Linear HHeH³⁺ along a magnetic field of 1.2e9 T

Nuclei of charges 1, 2 and 1 are fixed on the z axis at −0.2, 0 and 0.2, at distances r₁, r₂ and r₃ from the electron. In atomic units the nonrelativistic electron has H = ½(p + A)² − 2500 − 1/r₁ − 2/r₂ − 1/r₃, with A = 2500(−y, x, 0), so B = 5000, and the lowest Landau level is at 0. In the 3D continuum, enclose E, the lowest level with L_z = −2.

Bounds, including those on constants and percentages, are rounded outwards (lower ones down, upper ones up), as are the least and greatest depths. Gaps and percentages come from the printed numbers.

A share 0.015 of p²/2 holds the united charge's level n = 3 at −(8/9)/0.015, and lowers the Landau level by 7500(1 − √0.985) ≈ 56.5, so E ≥ −116.

The Landau level n costs 5000n. Let Vₙ(z) be the attraction's element between levels 0 and n. A unit charge at the origin has V₀ = 50·[(3 − 4ζ² + 4ζ⁴)g + 6ζ − 4ζ³]/8, with ζ = 50·|z| and g = √π exp(ζ²) erfc ζ. That peaks at (3/8)√(2500π) ≤ 33.3, where (Vₙ/V₀)² = 1/12, 3/128 and 5/512 for n = 1, 2, 3, and falls as 1/|z| − 0.0006/|z|³. On n ≥ 1, a computed matrix norm gives 1/r ≤ 0.53n√B, so the attraction uses at most 4·0.53/√5000 ≤ 0.03 of those levels' cost. Completing the square on them puts E between the lowest levels of the 1D wells V₀ (of all the nuclei) and
  W = V₀ + Y/0.97,  Y = Σ Vₙχₙ over all n ≥ 1.
Freezing z gives χₙ = Vₙ/(5000n), and Schur's test allows the smoothed χₙ = (5000n + ½p_z²)⁻¹Vₙ. The table's Y is summed from unrounded Vₙ.
z | axial attraction | V₀ | V₁ | V₂ | frozen Y | smoothed Y
0 | ∞ | 76.3 | 19.3 | 10 | 0.090 | 0.073
0.1 | 33.3 | 31.7 | 0.851 | 0.057 | 1.5e-4 | 1.6e-4
0.2 | ∞ | 45.6 | 9.68 | 5.1 | 0.023 | 0.018
0.2075 | 145 | 43.8 | 8.57 | 4.2 | 0.017 | 0.015
0.215 | 78.4 | 40.5 | 6.53 | 2.7 | 0.0095 | 0.0091
0.23 | 44.4 | 33.6 | 3.37 | 0.96 | 0.0024 | 0.0027
0.26 | 26.5 | 24.3 | 1.00 | 0.14 | 2.0e-4 | 2.4e-4
0.35 | 14.2 | 14.0 | 0.111 | 0.0033 | 2.5e-6 | 2.6e-6
0.8 | 5.17 | 5.16 | 0.00329 | 5.8e-6 | 2.2e-9 | 2.2e-9

The nodes of u″ = −q²u, q² = 2(depth + ε), count the levels below ε. Take ε = −39.7 with the frozen W's greatest depth in each step, and ε = −30.8 with V₀'s least. Start from u′(0) = 0, by symmetry, and carry q and u′/u unrounded.
z | greatest | q | final u′/u | least | q | final u′/u
0 to 0.014 | 76.5 | 8.58 | −1.04 | 68.5 | 8.68 | −1.06
0.014 to 0.026 | 68.7 | 7.62 | −1.76 | 58.3 | 7.42 | −1.74
0.026 to 0.04 | 58.5 | 6.13 | −2.34 | 48.7 | 5.98 | −2.30
0.04 to 0.05 | 48.9 | 4.29 | −2.59 | 43.7 | 5.08 | −2.62
0.05 to 0.08 | 43.9 | 2.90 | −3.08 | 34.5 | 2.72 | −3.09
0.08 to 0.12 | 34.7 | 3.16i | −3.05 | 30.6 | 0.632i | −3.51
0.12 to 0.17 | 36.9 | 2.37i | −3.27 | 30.6 | 0.632i | −4.23
0.17 to 0.2 | 45.7 | 3.46 | −4.03 | 36.8 | 3.46 | −5.26
0.2 to 0.23 | 45.7 | 3.46 | −5.00 | 33.5 | 2.32 | −6.43
0.23 to 0.29 | 33.6 | 3.49i | −6.07 | 19.2 | 4.82i | −8.13
Beyond 0.29 the depths 19.3 and 0 add a node if u′/u < −6.39 and −7.85. With 0 and 1 nodes in z > 0, −39.7 ≤ E ≤ −30.8.

With fine steps, and χ₁ to χ_N smoothed and used in the trial f(z)(|0⟩ + Σχₙ|n⟩):
N | lower | upper | gap/binding | seconds
0 | −35.133 | −35.120 | 0.037% | 0.7
1 | −35.1319 | −35.1284 | 0.010% | 0.7
3 | −35.1318 | −35.1294 | 0.0068% | 0.7
10 | −35.1318 | −35.1295 | 0.0065% | 0.7
40 | −35.1318 | −35.1295 | 0.0065% | 0.7
Relative gaps use the electron's binding energy at the best upper bound, 35.1295, or about 956 eV. The adiabatic approximation, which keeps V₀ alone, has its level between −35.1219 and −35.1201. So the fine steps account for a gap of at most 0.0052%, and that approximation misses between 0.021% and 0.034% of the binding. The binding energy is overstated 3.3 times by the shared kinetic energy.

The adiabatic state has ⟨V₀⟩ ≈ 41.4 and √⟨z²⟩ ≈ 0.147 (uncertified), and rms distance from the axis √(6/5000) ≈ 0.0346.

At spacing R the nuclei repel with (9/2)/R:
R | E from | to | total from | to
0.05 | −49.049 | −49.045 | 40.951 | 40.955
0.1 | −43.607 | −43.604 | 1.393 | 1.396
0.15 | −38.860 | −38.856 | −8.860 | −8.856
0.2 | −35.132 | −35.129 | −12.632 | −12.629
0.3 | −30.068 | −30.065 | −15.068 | −15.065
0.4 | −27.097 | −27.094 | −15.847 | −15.844
0.8 | −23.241 | −23.238 | −17.616 | −17.613
These points don't bracket a minimum. A lone He⁺ with L_z = −2 has its lowest level between −20.632 and −20.630, below every total here.